A particle in a wavy disc with the harmonics 1, 5 and 6

A hard wall follows (ρ cos t, ρ sin t), with ρ = 1 + 0.2 cos t + 0.05 cos 5t + 0.02 cos 6t. Bound the lowest eigenvalue λ of the continuum −∇² inside.

Bounds, including those on the sums u and v, are rounded outwards (lower ones down, upper ones up). Percentages come from the printed bounds.

The area is 1.02145π, so Faber–Krahn gives λ ≥ 5.661. In polar coordinates, these two sums solve −∇²ψ = k²ψ exactly, for k = 2.37 and 2.43:

u = J₀(2.37r) + 0.49 J₁(2.37r) cos θ + 0.02 J₂(2.37r) cos 2θ + 0.05 J₃(2.37r) cos 3θ − 0.49 J₄(2.37r) cos 4θ + 4.4 J₅(2.37r) cos 5θ − 1.2 J₆(2.37r) cos 6θ
v = J₀(2.43r) + 0.48 J₁(2.43r) cos θ + 0.03 J₂(2.43r) cos 2θ + 0.03 J₃(2.43r) cos 3θ − 0.42 J₄(2.43r) cos 4θ + 3.9 J₅(2.43r) cos 5θ − 1.5 J₆(2.43r) cos 6θ

Along the part of the wall that symmetry doesn't repeat, with each term rounded to four decimals and left out if that gives zero:

t | r | u on the wall | v on the wall
0° | 1.270 | −0.2634 + 0.1643 + 0.0097 + 0.0155 − 0.0653 + 0.1920 − 0.0139 = 0.0389 | −0.2878 + 0.1470 + 0.0146 + 0.0097 − 0.0604 + 0.1889 − 0.0199 = −0.0079
15° | 1.206 | −0.2084 + 0.1846 + 0.0083 + 0.0100 − 0.0279 + 0.0399 = 0.0065 | −0.2357 + 0.1690 + 0.0126 + 0.0063 − 0.0258 + 0.0394 = −0.0342
30° | 1.110 | −0.1110 + 0.1961 + 0.0046 + 0.0214 − 0.0931 + 0.0067 = 0.0247 | −0.1412 + 0.1839 + 0.0070 + 0.0199 − 0.0921 + 0.0096 = −0.0129
45° | 1.106 | −0.1068 + 0.1610 − 0.0085 + 0.0423 − 0.0749 = 0.0131 | −0.1370 + 0.1512 − 0.0053 + 0.0393 − 0.0740 = −0.0258
60° | 1.145 | −0.1484 + 0.1072 − 0.0047 − 0.0128 + 0.0237 + 0.0616 − 0.0080 = 0.0186 | −0.1778 + 0.0997 − 0.0071 − 0.0081 + 0.0220 + 0.0609 − 0.0114 = −0.0218
75° | 1.100 | −0.1002 + 0.0595 − 0.0080 − 0.0084 − 0.0208 + 0.0998 = 0.0219 | −0.1305 + 0.0559 − 0.0121 − 0.0053 − 0.0193 + 0.0988 = −0.0125
90° | 0.980 | 0.0434 − 0.0084 − 0.0282 + 0.0034 = 0.0102 | 0.0122 − 0.0128 − 0.0263 + 0.0048 = −0.0221
105° | 0.900 | 0.1480 − 0.0716 − 0.0066 + 0.0053 − 0.0105 − 0.0403 = 0.0243 | 0.1177 − 0.0693 − 0.0102 + 0.0034 − 0.0098 − 0.0401 = −0.0083
120° | 0.895 | 0.1546 − 0.1387 − 0.0038 + 0.0074 + 0.0103 − 0.0203 − 0.0020 = 0.0075 | 0.1244 − 0.1343 − 0.0059 + 0.0047 + 0.0096 − 0.0202 − 0.0029 = −0.0246
135° | 0.894 | 0.1560 − 0.1962 + 0.0052 + 0.0205 + 0.0286 = 0.0141 | 0.1258 − 0.1900 + 0.0033 + 0.0191 + 0.0285 = −0.0133
150° | 0.850 | 0.2154 − 0.2443 + 0.0036 + 0.0086 + 0.0278 + 0.0015 = 0.0126 | 0.1861 − 0.2376 + 0.0055 + 0.0080 + 0.0276 + 0.0022 = −0.0082
165° | 0.794 | 0.2926 − 0.2752 + 0.0056 − 0.0039 − 0.0067 − 0.0060 = 0.0064 | 0.2649 − 0.2690 + 0.0087 − 0.0025 − 0.0063 − 0.0060 = −0.0102
180° | 0.770 | 0.3255 − 0.2851 + 0.0062 − 0.0051 − 0.0120 − 0.0202 − 0.0009 = 0.0084 | 0.2986 − 0.2792 + 0.0097 − 0.0033 − 0.0112 − 0.0201 − 0.0012 = −0.0067

A fine grid with a bound on the second derivative proves u ≥ 0.0048 and v ≤ −0.0066 on the whole wall. As v(0) = 1, a nodal domain of v lies inside, so λ ≤ 2.43² = 5.9049. If u were negative somewhere inside, that nodal domain would have the level 2.37², and so by Faber–Krahn an area of at least 1.029π. The area 1.02145π is too small. So u is positive, and by Barta λ ≥ 2.37² = 5.6169, which falls short of the first bound. Linear programs for the coefficients, which must leave a margin for the gaps in the grid, give:

highest order | lower | upper | gap/upper | time
0 | 3.58 | 9.76 | 63% | 0.2 s
1 | 5.04 | 6.40 | 21% | 0.4 s
2 | 5.11 | 6.33 | 19% | 0.4 s
4 | 5.14 | 6.29 | 18% | 0.5 s
7 | 5.67 | 5.84 | 2.9% | 0.7 s
11 | 5.733 | 5.771 | 0.66% | 0.9 s
17 | 5.745 | 5.758 | 0.23% | 1.4 s

The best lower bound, 5.745, beats Faber–Krahn by 1.5%.